Weighted clusters for a Kitaev–Heisenberg–Γ-type model on the honeycomb lattice, K = (−1, −1), J = −0.3, Γ = 1

Spins 1/2 with Pauli matrices σ = (X, Y, Z) sit on the infinite honeycomb lattice. Its 2D cell has four sites (A1 to A4), and A2(1,0) is A2 shifted by (1,0) cells. Each cell's six bonds form two symmetry classes:
class 1, K₁ = −1: x-bonds A1–A2(1,0), A3–A4(−1,0); y-bonds A1–A2, A3–A4 (making chains)
class 2, K₂ = −1: z-bonds A1–A4(0,−1), A2–A3 (making dimers)
H = Σ K σᵞᵢσᵞⱼ + J Σ σᵢ·σⱼ + Γ Σ (σᵅᵢσᵝⱼ + σᵝᵢσᵅⱼ) counts each bond once, with J = −0.3 and Γ = 1. Here γ is the bond's own axis, and α and β are the other two. Bound the ground-state energy per site, e.

Bounds are rounded outwards (lower ones down, upper ones up). Gaps and percentages come from the printed numbers.

Let k₁, k₂ be the means of ⟨σᵞσᵞ⟩ over each class, c₁, c₂ those of ⟨σ·σ⟩ over each class and g₁, g₂ those of ⟨σᵅσᵝ + σᵝσᵅ⟩ over each class. Then e = −k₁ − 0.5 k₂ − 0.3 c₁ − 0.15 c₂ + g₁ + 0.5 g₂. A symmetry that permutes the bonds' axes permutes X, Y and Z with them, by a rotation that includes time reversal if the permutation is odd. One bond is diagonal in Bell states, with levels 1.9, 0.7, −3.3, 0.7. Term by term, e ≥ −(3/2) × 3.3 = −4.9500.

Any state bounds e from above. These repeat a unit along the given cell vectors, perhaps with commuting or disjoint gates on top, so that interval arithmetic can evaluate them on the infinite lattice.
optimized unit | repeated by | e ≤
twelve unentangled spins | (3,0) (0,1) | −1.5698
twelve spins with 18 commuting gates exp(−iθSᶻSᶻ), one a bond, in local axes | (3,0) (0,1) | −2.1510
one 16-site cluster | (4,0) (0,1) | −2.1337
one 12-site cluster joined by three 4-site gates | (3,0) (0,1) | −2.2647

For Anderson's cluster bound, spread one cell's total couplings, −4 for k₁, −2 for k₂, −1.2 for c₁, −0.6 for c₂, 4 for g₁ and 2 for g₂, over the matching terms in a cluster, to make an operator W. Averaged over its symmetry copies, ⟨W⟩ = 4e in the ground state, so e ≥ λ/4 for its lowest eigenvalue λ. The weights can be tuned, and other terms added with weights that cancel over equivalent places, since neither changes that average. These are five of 32 clusters tried with tuned weights, each the best trade-off of bound and simplicity in its size range, except IV, picked as a weaker contrast:
I, a class-2 bond with three of its four neighbours: A1, A4(0,−1), A2, A2(1,0), A3(0,−1)
II, A1 with two of its three neighbours and four further sites: A1, A2, A2(1,0), A3, A3(1,0), A1(1,0), A1(−1,0)
III, A1 with its three neighbours and four further sites: A1, A4(0,−1), A2, A2(1,0), A3, A3(1,0), A1(1,0), A1(−1,0)
IV, a hexagon with two of its six neighbours: A1, A2, A3, A4, A3(1,0), A2(1,0), A1(0,1), A4(0,−1)
V, a hexagon with four of its six neighbours: A1, A2, A3, A4, A3(1,0), A2(1,0), A1(0,1), A4(0,−1), A1(−1,0), A1(1,0)

The table has certified lower bounds on e, with the number of free weights in brackets. The gap is from a row's best bound to the best trial state's energy, relative to that energy's magnitude, 2.2647.
cluster | sites | bonds by class | equal weights | tuned weights | added pair terms | added four-site terms | gap | seconds
I | 5 | 3+1 | −2.9438 | −2.7880 (6) | −2.6286 (59) | −2.6265 (170) | 16% | 1
II | 7 | 4+2 | −2.7466 | −2.7209 (3) | −2.5193 (49) | not run | 11% | 1
III | 8 | 4+3 | −2.7670 | −2.6505 (6) | −2.4966 (77) | not run | 10% | 6
IV | 8 | 4+4 | −2.7146 | −2.7038 (3) | −2.5467 (24) | not run | 12% | 1
V | 10 | 6+4 | −2.7093 | −2.5688 (12) | not run | not run | 13% | 5
On III, tuned weights close 23% of the gap from −2.7670 and added pair terms 31%.

Number the sites of V from 1 to 10. Each row's terms share its weight evenly.
for | terms | equal weight | mean in a ground state of that W | tuned weight
k₁ | 1–2, 1–6 | −4/3 | 0.344 | −2.05
k₁ | 2–9, 6–10 | −4/3 | 0.815 | −1.06
k₁ | 3–4, 4–5 | −4/3 | 0.572 | −0.89
k₂ | 1–8 | −0.5 | 0.798 | −0.21
k₂ | 2–3, 5–6 | −1 | 0.326 | −1.45
k₂ | 4–7 | −0.5 | 0.500 | −0.34
c₁ | 1–2, 1–6 | −0.4 | 0.423 | −0.48
c₁ | 2–9, 6–10 | −0.4 | 0.810 | −0.18
c₁ | 3–4, 4–5 | −0.4 | 0.733 | −0.54
c₂ | 1–8 | −0.15 | 0.813 | −0.28
c₂ | 2–3, 5–6 | −0.3 | 0.394 | −0.18
c₂ | 4–7 | −0.15 | 0.814 | −0.14
g₁ | 1–2, 1–6 | 4/3 | −0.634 | 1.92
g₁ | 2–9, 6–10 | 4/3 | −1.635 | 0.89
g₁ | 3–4, 4–5 | 4/3 | −1.129 | 1.19
g₂ | 1–8 | 0.5 | −1.624 | 0.32
g₂ | 2–3, 5–6 | 1 | −0.617 | 1.33
g₂ | 4–7 | 0.5 | −0.889 | 0.35
Equal weights let g₁ be −1.635 on 2–9 but −0.634 on the equivalent 1–2. Tuning gives these two terms the weights 0.45 and 0.96, and both means become −1.043 in a mixture of the tuned W's lowest states. With these rounded weights, interval Cholesky factorization proves W ≥ −10.2760, so e ≥ −2.5690. The table's −2.5688 comes from a separate certificate, with the weights tuned to seven decimals.

The best lower bound is the table's entry for III with added pair terms, whose certificate isn't printed. So −2.4966 ≤ e ≤ −2.2647, which is 0.6949 to 0.9268 below the unentangled state's −1.5698. Diagonalizing 16 sites with periods (4,0) (0,1) gives an uncertified −2.3534.
uncertified mean | optimum of cluster III | best trial state | difference × coefficient in e
k₁ | 0.4741 | 0.4843 | −0.0102
k₂ | 0.5822 | 0.4069 | 0.0877
c₁ | 0.4844 | 0.4412 | 0.0130
c₂ | 0.6561 | 0.6528 | 0.0005
g₁ | −0.8924 | −0.9799 | −0.0875
g₂ | −1.1904 | −0.7335 | 0.2285
The last column adds up to 0.2320, which differs from cluster III's gap of 0.2319 owing to rounding.

Retuning cluster III, without added terms, at other values of Γ gives these bounds, beside some of its uncertified means:
Γ | e ≥ | g₁ | g₂
0.25 | −1.5033 | −0.94 | −0.97
0.5 | −1.8736 | −0.98 | −1.08
0.75 | −2.2587 | −1.01 | −1.10
1.25 | −3.0461 | −1.03 | −1.11
1.5 | −3.4440 | −1.04 | −1.11
2 | −4.2444 | −1.05 | −1.12
Used as a trial state at another Γ, the original ground state has energy e + (g₁ + 0.5 g₂)(Γ − 1), which can't be below that row's bound. Since e ≤ −2.2647, Γ = 2 gives g₁ + 0.5 g₂ ≥ (−4.2444 + 2.2647)/1 ≥ −1.980 and Γ = 0.25 gives g₁ + 0.5 g₂ ≤ (−1.5033 + 2.2647)/(−0.75) ≤ −1.015.